The transverse-field Ising model on a 9-site fragment of the face-centred cubic lattice, at Γ = 1.5

With Pauli matrices on 9 sites, H = C − Γ Σ Xᵢ and C = Σ J ZᵢZⱼ over 11 bonds:
J = 2 on 1–2, 5–8
J = −1 on 1–3, 2–3, 3–4, 4–6, 4–7, 5–9, 6–7, 6–9, 8–9
Bound the lowest energy E₀.

Bounds are rounded outwards (lower ones down, upper ones up), and the values g(b) are rounded down before they are summed. Errors come from the printed bounds.

C is least, −9, in 8 configurations, such as {1,5} down, which frustrates 1–3, 5–9. So −9 − 9×1.5 = −22.5 ≤ E₀ ≤ −13.5, the energy with every X = 1. Give each site half of its bonds' energy, of size at most ½Σ|J|. Xᵢ anticommutes with that, so E₀ ≥ −√(1.5² + 1²) − 8×√(1.5² + 1.5²) ≥ −18.774.

No off-diagonal element is positive, so E₀ ≥ min Hψ/ψ over configurations, for any ψ > 0 (Barta). Take ψ = r^(C/2) with r = 0.757. If flipping site i raises C by 2bᵢ, then Hψ/ψ = Σ g(bᵢ) with g(b) = −b/2 − 1.5×0.757ᵇ, which is at least −2.151 at b = 3, −1.86 at 2, −1.636 at 1, −1.5 at 0, −1.482 at −1, −1.618 at −2, −1.958 at −3. The worst configuration at each value of C:
C | configurations | down spins of the worst | Hψ/ψ
−9 | 8 | {1,5} | 4g(3) + g(2) + 4g(1) ≥ −17.008
−7 | 24 | {1} | 4g(3) + g(2) + 2g(1) + 2g(−1) ≥ −16.7
−5 | 50 | {} | 4g(3) + g(2) + 4g(−1) ≥ −16.392
−3 | 92 | {1,2,5} | 3g(3) + g(2) + 2g(1) + g(−1) + 2g(−3) ≥ −16.983
−1 | 100 | {3,5} | 2g(3) + g(2) + 3g(1) + 3g(−3) ≥ −16.944
1 | 76 | {3} | 2g(3) + g(2) + g(1) + 2g(−1) + 3g(−3) ≥ −16.636
3 | 72 | {1,2,5,8} | 2g(3) + g(2) + 2g(−1) + 4g(−3) ≥ −16.958
5 | 52 | {3,5,8} | g(3) + g(2) + g(1) + g(−1) + 5g(−3) ≥ −16.919
7 | 20 | {1,2,4…8} | g(2) + 2g(1) + 6g(−3) ≥ −16.88
9 | 12 | {1,2,4,5,8} | g(1) + g(0) + g(−1) + 6g(−3) ≥ −16.366
11 | 6 | {3,5,6,8} | g(0) + g(−1) + 7g(−3) ≥ −16.688
So Barta's bound is E₀ ≥ −17.008.

The eigenvector certifies −15.96333 ≤ E₀ ≤ −15.96332. It has mean X ≈ 0.84, and weight ≈ 0.18 on the 8 minima of C. Optimized Barta and Rayleigh bounds, with sizes counted after symmetry, and errors from that upper end relative to the 2.46332 that it gains below −13.5:
  log ψ ∝ C (1 parameter): −16.992 (42%) and −15.879 (3.4%)
  a weight per bond (5 parameters): −16.441 (19%) and −15.929 (1.4%)
  + ZᵢZⱼ at distance 2 (8 parameters): −16.157 (7.9%) and −15.9606 (0.11%)
  + all ZᵢZⱼ (13 parameters): −16.074 (4.5%) and −15.9619 (0.058%)
  + any function of each bᵢ (15 parameters): −16.009 (1.9%) and −15.96311 (<0.01%)
Minimizing ⟨H⟩ subject only to ⟨O†O⟩ ≥ 0 needs no enumeration. It gives −16.130 (6.8%; 43 moments) with O spanned by 1 and single Paulis, −16.130 (6.8%; 82 moments) with bond ZZ too and −15.96423 (0.037%; 403 moments, 0.1 s) with all bond strings.

The two simple lower bounds at other fields, each retuned, with wC shared out among the sites and the rest bounded by C's minimum:
Γ | w | anticommutation ≥ | r | Barta ≥ | E₀ ≤
0.25 | 0.15 | −10.64 | 0.452 | −9.60 | −9.25
1 | 0.65 | −15.52 | 0.686 | −13.51 | −12.49
3 | 1 | −30.00 | 0.857 | −29.05 | −28.30
10 | 1 | −90.95 | 0.952 | −90.69 | −90.41